TM gap above band 6 of a hexagonal photonic crystal of round rods, with plane group p6

Light in the plane of an infinite crystal obeys −∇²E = (2πν)² εE, for the field perpendicular to the plane, where ν is 1 over the vacuum wavelength. The cell is spanned by two unit vectors 120° apart. With centres in fractional coordinates, ε = 6 in discs of radius 0.07 centred at (0.1, 3/4), (1/4, 0.35), (0.35, 0.1), (0.65, 0.9), (3/4, 0.65) and (0.9, 1/4); and ε = 1 elsewhere. Bound max ν₆(k) and min ν₇(k) over the Brillouin zone.

Bounds, including that on |k|, are rounded outwards (lower ones down, upper ones up). So are the percentages that bound gap/midgap, which come from the printed bounds on ν.

Wave vectors are listed in the reciprocal basis, so exp(2πi G·r) is periodic for integers G = (h, j), and |G|² = (4/3)[h² + hj + j²]. The discs fill f = 6×π×0.07²/(√3/2) ≈ 0.10665 of the cell. So ε has mean 1.533 and Fourier coefficients 5 × f F S, where F = 2J₁(x)/x at x = 2π|G| × radius, and S is the mean of exp(−2πi G·r) over the centres. These are the first few, with each entry calculated from unrounded values:

G | G² | x | F | S | coefficient
(1, 0) | 4/3 | 0.51 | 0.968 | 0.074 | 0.038
(1, 1) | 4 | 0.88 | 0.906 | −0.391 | −0.189
(2, 0) | 16/3 | 1.02 | 0.876 | −0.333 | −0.156
(1, 2) | 28/3 | 1.34 | 0.791 | −0.270 | −0.114
(2, 1) | 28/3 | 1.34 | 0.791 | 0.616 | 0.260
(3, 0) | 12 | 1.52 | 0.737 | 0.214 | 0.084
(2, 2) | 16 | 1.76 | 0.660 | 0.270 | 0.095

Write [g] for a function's matrix in the kept plane waves. Ritz's method, with [ε], gives upper bounds. By Cauchy–Schwarz, multiplication by a positive g is at least the operator that is [1/g]⁻¹ on those waves and 0 on the rest. Apply that to g = c − ε, with a constant c > 6. The omitted waves then decouple and see ε = c. So replacing [ε] by c − [1/g]⁻¹ gives lower bounds, so long as each omitted wave has |k + G|² ≥ cν².

Symmetry and time reversal leave 1/6 of the zone, a triangle with corners Γ = (0, 0), K′ = (2/3, −1/3) and K = (1/3, 1/3). There |k| ≤ 0.667, so c = (least omitted |G| − 0.667)²/1.41², rounded down, serves up to ν = 1.41. Where a coarse search puts the edges:

waves | next G² | c | ν₆ at M = (1/2, 0) | ν₇ at Γ | time
13 | 16/3 | 1.35 | ≤ 1.164, no lower bound | ≤ 1.116, no lower bound | 4 ms
43 | 52/3 | 6.14 | [0.821, 1.063] | [0.851, 1.113] | 9 ms
121 | 48 | 19.7 | [1.018, 1.034] | [1.1005, 1.1081] | 30 ms
349 | 388/3 | 57.6 | [1.0290, 1.0322] | [1.10571, 1.10668] | 0.3 s

With 349 waves, the symmetry points and corners have:

k | vacuum ν² | ν₆ | ν₇
Γ | 0, 4/3 (×6) | [0.947, 0.950] | [1.105, 1.107]
M = (1/2, 0) | 1/3 (×2), 1 (×2), 7/3 (×4) | [1.029, 1.033] | [1.297, 1.300]
K′ | 4/9 (×3), 16/9 (×3), 28/9 (×6) | [1.021, 1.025] | [1.316, 1.319]

The quadratic form is convex in k. So on a triangle, the top Ritz value in the centre's six lowest states is greatest at a corner, and bounds ν₆ from above. Five triangles give ν₆ ≤ 1.0732:

corners | its ν there
Γ, (1/3, −1/6), (1/6, 1/6) | 0.9620, 1.0410, 1.0438
(1/6, 1/6), (1/3, −1/6), (1/3, 1/12) | 1.0284, 1.0346, 1.0415
(1/6, 1/6), (1/3, 1/12), K | 1.0390, 1.0366, 1.0475
(1/3, −1/6), (1/2, 0), K | 1.0666, 1.0360, 1.0732
(1/3, −1/6), K′, (1/2, 0) | 1.0491, 1.0386, 1.0573

For ν₇, take the lower-bound form, replace it by its tangent in k at the centre, and add a large penalty, of rank six, on its own six lowest states there. The least eigenvalue is then at most ν₇², and concave in k, so it's least at a corner. Five triangles give ν₇ ≥ 1.0952:

corners | its ν there
Γ, (1/6, −1/12), (1/12, 1/12) | 1.0952, 1.1238, 1.1238
(1/12, 1/12), (1/6, −1/12), (1/6, 1/6) | 1.1306, 1.1117, 1.1838
(1/6, −1/12), (1/3, −1/6), (1/6, 1/6) | 1.1229, 1.1819, 1.1647
(1/6, 1/6), (1/3, −1/6), K | 1.1904, 1.1327, 1.2655
(1/3, −1/6), K′, K | 1.1706, 1.2622, 1.2229

Now bisect the worst cell repeatedly, each half keeping its parent's bound if that is better.

triangles | max ν₆ ≤ | min ν₇ ≥ | gap/midgap ≥ | time
1 + 1 | 1.1217 | 0.9950 | not proved | 0.1 s
5 + 5 | 1.0732 | 1.0952 | 2.0% | 0.6 s
20 + 20 | 1.0415 | 1.1057 | 5.9% | 2.5 s
80 + 20 | 1.0335 | 1.1057 | 6.7% | 4.4 s
240 + 20 | 1.0324 | 1.1057 | 6.8% | 9.2 s

So 1.0324 < ν < 1.1057 has no TM mode. Conversely ν₆ ≥ 1.0290 at M = (1/2, 0) and ν₇ ≤ 1.10668 at Γ, which encloses both edges and limits the ratio to 7.3%. Before rounding, the cutoff's uncertainty in those two levels makes up 97% of the enclosures' combined width. Those two Ritz states hold 78% and 11% of their electric energy where ε = 6.

TE modes fill this gap: band 4 runs from below 0.95 at M = (1/2, 0) to above 1.175 at K′.

With 151 waves and other sizes:

radius | max ν₆ | min ν₇
0.055 | [1.125, 1.157] | [1.128, 1.135]
0.065 | [1.048, 1.072] | [1.110, 1.119]
0.075 | [0.983, 1.003] | [1.085, 1.095]
0.085 | [0.930, 0.947] | [1.051, 1.063]

Raising ε anywhere lowers every frequency, so 1.072 < ν < 1.085 stays free of TM modes even if each radius errs independently by up to 0.005.